The spectral gap from a supersymmetric partner

(a) On the line let W = x³ + x/4 + 3 and H₋ = −d²/dx² + W² − W′. Its gap Δ is the slowest relaxation rate of the diffusion dX = −2W(X)dt + √2·dB. Bound Δ.
(b) As in (a), with W = 3x³/2 + x/4 + 3.
(c) As in (a), with W = 2x³ + x/4 + 3.

Bounds are rounded outwards (lower ones down, upper ones up). Percentages come from the rounded numbers as printed.

(a) With Q = d/dx + W, H₋ = Q†Q annihilates the normalizable exp(−∫W). QQ† has the same spectrum without that zero, so Δ is the lowest level of H = QQ† = −d²/dx² + V, with V = W² + W′. Here V = x⁶ + x⁴/2 + 6x³ + 49x²/16 + 3x/2 + 37/4.

As H = H₋ + 2W′ and
  2W′ − 1/2 = 6x² ≥ 0
the Bakry–Émery bound is Δ ≥ 1/2 = 0.5.

For real w(x), integrating ‖ψ′ + wψ‖² by parts gives H = A†A + U, with A = d/dx + w and U = V + w′ − w². As A†A ≥ 0, Δ ≥ inf U, and a number lies under U if the difference can be written with no negative term.

With w = ax³, U = (1 − a²)x⁶ + x⁴/2 + 6x³ + (3a + 49/16)x² + 3x/2 + 37/4, and inf U is largest near a = 0.545. For w = 5x³/8,
  w′ = 15x²/8 and w² = 25x⁶/64
  U = 39x⁶/64 + x⁴/2 + 6x³ + 79x²/16 + 3x/2 + 37/4
  U − 34/5 = (x + 4/3)²[(39/64)x²(x − 4/3)² + (8/3)(x − 5/24)² + 17/144] + (x + 77/54)² + 4/3645 ≥ 0
so Δ ≥ 34/5 = 6.8.

No orthogonality is needed for an upper bound on the partner. Take ψ = φ = e^(−3(x + 2/3)²/2), so that ψ′/φ = −3x − 2. Averaging over the normalized φ², x is Gaussian with mean −2/3 and variance 1/6, so ⟨x⟩ = −2/3, ⟨x²⟩ = 11/18, ⟨x³⟩ = −17/27, ⟨x⁴⟩ = 235/324 and ⟨x⁶⟩ = 7037/5832. Then
  kinetic = ⟨9x² + 12x + 4⟩ = 11/2 − 8 + 4 = 3/2
  potential = ⟨x⁶ + x⁴/2 + 6x³ + 49x²/16 + 3x/2 + 37/4⟩ = 7037/5832 + 235/648 − 34/9 + 539/288 − 1 + 37/4 = 184595/23328
and Δ ≤ 3/2 + 184595/23328 < 9.42.

So 6.80 ≤ Δ ≤ 9.42, a gap of 29% of Δ itself. Numerically (uncertified) Δ ≈ 8.964. On the same scale the lower bounds 0.50 and 6.80 miss it by 94% and 24%, and the upper by 5.1%.

(b) Here V = 9x⁶/4 + 3x⁴/4 + 9x³ + 73x²/16 + 3x/2 + 37/4.

As H = H₋ + 2W′ and
  2W′ − 1/2 = 9x² ≥ 0
the Bakry–Émery bound is Δ ≥ 1/2 = 0.5.

With w = ax³, U = (9/4 − a²)x⁶ + 3x⁴/4 + 9x³ + (3a + 73/16)x² + 3x/2 + 37/4, and inf U is largest near a = 0.937. For w = 11x³/10,
  w′ = 33x²/10 and w² = 121x⁶/100
  U = 26x⁶/25 + 3x⁴/4 + 9x³ + 629x²/80 + 3x/2 + 37/4
  U − 31/4 = (x + 5/4)²[(26/25)x²(x − 5/4)² + 4(x − 1/8)² + 1193/21360] + (49729/34176)(x + 212/223)² ≥ 0
so Δ ≥ 31/4 = 7.75.

Take ψ = φ = e^(−3(x + 1/2)²/2), so that ψ′/φ = −3x − 3/2. Averaging over the normalized φ², x is Gaussian with mean −1/2 and variance 1/6, so ⟨x⟩ = −1/2, ⟨x²⟩ = 5/12, ⟨x³⟩ = −3/8, ⟨x⁴⟩ = 19/48 and ⟨x⁶⟩ = 319/576. Then
  kinetic = ⟨9x² + 9x + 9/4⟩ = 15/4 − 9/2 + 9/4 = 3/2
  potential = ⟨9x⁶/4 + 3x⁴/4 + 9x³ + 73x²/16 + 3x/2 + 37/4⟩ = 319/256 + 19/64 − 27/8 + 365/192 − 3/4 + 37/4 = 6581/768
and Δ ≤ 3/2 + 6581/768 = 7733/768 < 10.07.

So 7.75 ≤ Δ ≤ 10.07, a gap of 24% of Δ itself. Numerically (uncertified) Δ ≈ 9.746. On the same scale the lower bounds 0.50 and 7.75 miss it by 95% and 20%, and the upper by 3.3%.

(c) Here V = 4x⁶ + x⁴ + 12x³ + 97x²/16 + 3x/2 + 37/4.

As H = H₋ + 2W′ and
  2W′ − 1/2 = 12x² ≥ 0
the Bakry–Émery bound is Δ ≥ 1/2 = 0.5.

With w = ax³, U = (4 − a²)x⁶ + x⁴ + 12x³ + (3a + 97/16)x² + 3x/2 + 37/4, and inf U is largest near a = 1.38. For w = 4x³/3,
  w′ = 4x² and w² = 16x⁶/9
  U = 20x⁶/9 + x⁴ + 12x³ + 161x²/16 + 3x/2 + 37/4
  U − 9 = (x + 1)²[(20/9)x²(x − 1)² + (49/9)(x + 5/49)² + 307/2940] + (1/80)(x + 8/3)² ≥ 0
so Δ ≥ 9.

With w = sx³ + kx² + bx + a, U = (4 − s²)x⁶ − 2ksx⁵ + (−2bs − k² + 1)x⁴ + (−2as − 2bk + 12)x³ + (−2ak − b² + 3s + 97/16)x² + (−2ab + 2k + 3/2)x − a² + b + 37/4, and inf U is largest near a = 0.911, b = 1.41, k = 0.927 and s = 1.63. For w = 3x³/2 + 5x²/6 + 3x/2 + 1,
  w′ = 9x²/2 + 5x/3 + 3/2 and w² = 9x⁶/4 + 5x⁵/2 + 187x⁴/36 + 11x³/2 + 47x²/12 + 3x + 1
  U = 7x⁶/4 − 5x⁵/2 − 151x⁴/36 + 13x³/2 + 319x²/48 + x/6 + 39/4
  U − 97/10 = (5/36)(x + 3/5)² + x²(x + 1)²[(7/4)(x − 12/7)² + 349/1134] + (49/81)x²(x + 37/28)² ≥ 0
so Δ ≥ 97/10 = 9.7.

Take ψ = φ = e^(−3(x + 1/2)²/2), so that ψ′/φ = −3x − 3/2. Averaging over the normalized φ², x is Gaussian with mean −1/2 and variance 1/6, so ⟨x⟩ = −1/2, ⟨x²⟩ = 5/12, ⟨x³⟩ = −3/8, ⟨x⁴⟩ = 19/48 and ⟨x⁶⟩ = 319/576. Then
  kinetic = ⟨9x² + 9x + 9/4⟩ = 15/4 − 9/2 + 9/4 = 3/2
  potential = ⟨4x⁶ + x⁴ + 12x³ + 97x²/16 + 3x/2 + 37/4⟩ = 319/144 + 19/48 − 9/2 + 485/192 − 3/4 + 37/4 = 5263/576
and Δ ≤ 3/2 + 5263/576 = 6127/576 < 10.64.

So 9.70 ≤ Δ ≤ 10.64, a gap of 9.1% of Δ itself. Numerically (uncertified) Δ ≈ 10.310. On the same scale the lower bounds 0.50, 9.00 and 9.70 miss it by 95%, 13% and 5.9%, and the upper by 3.2%.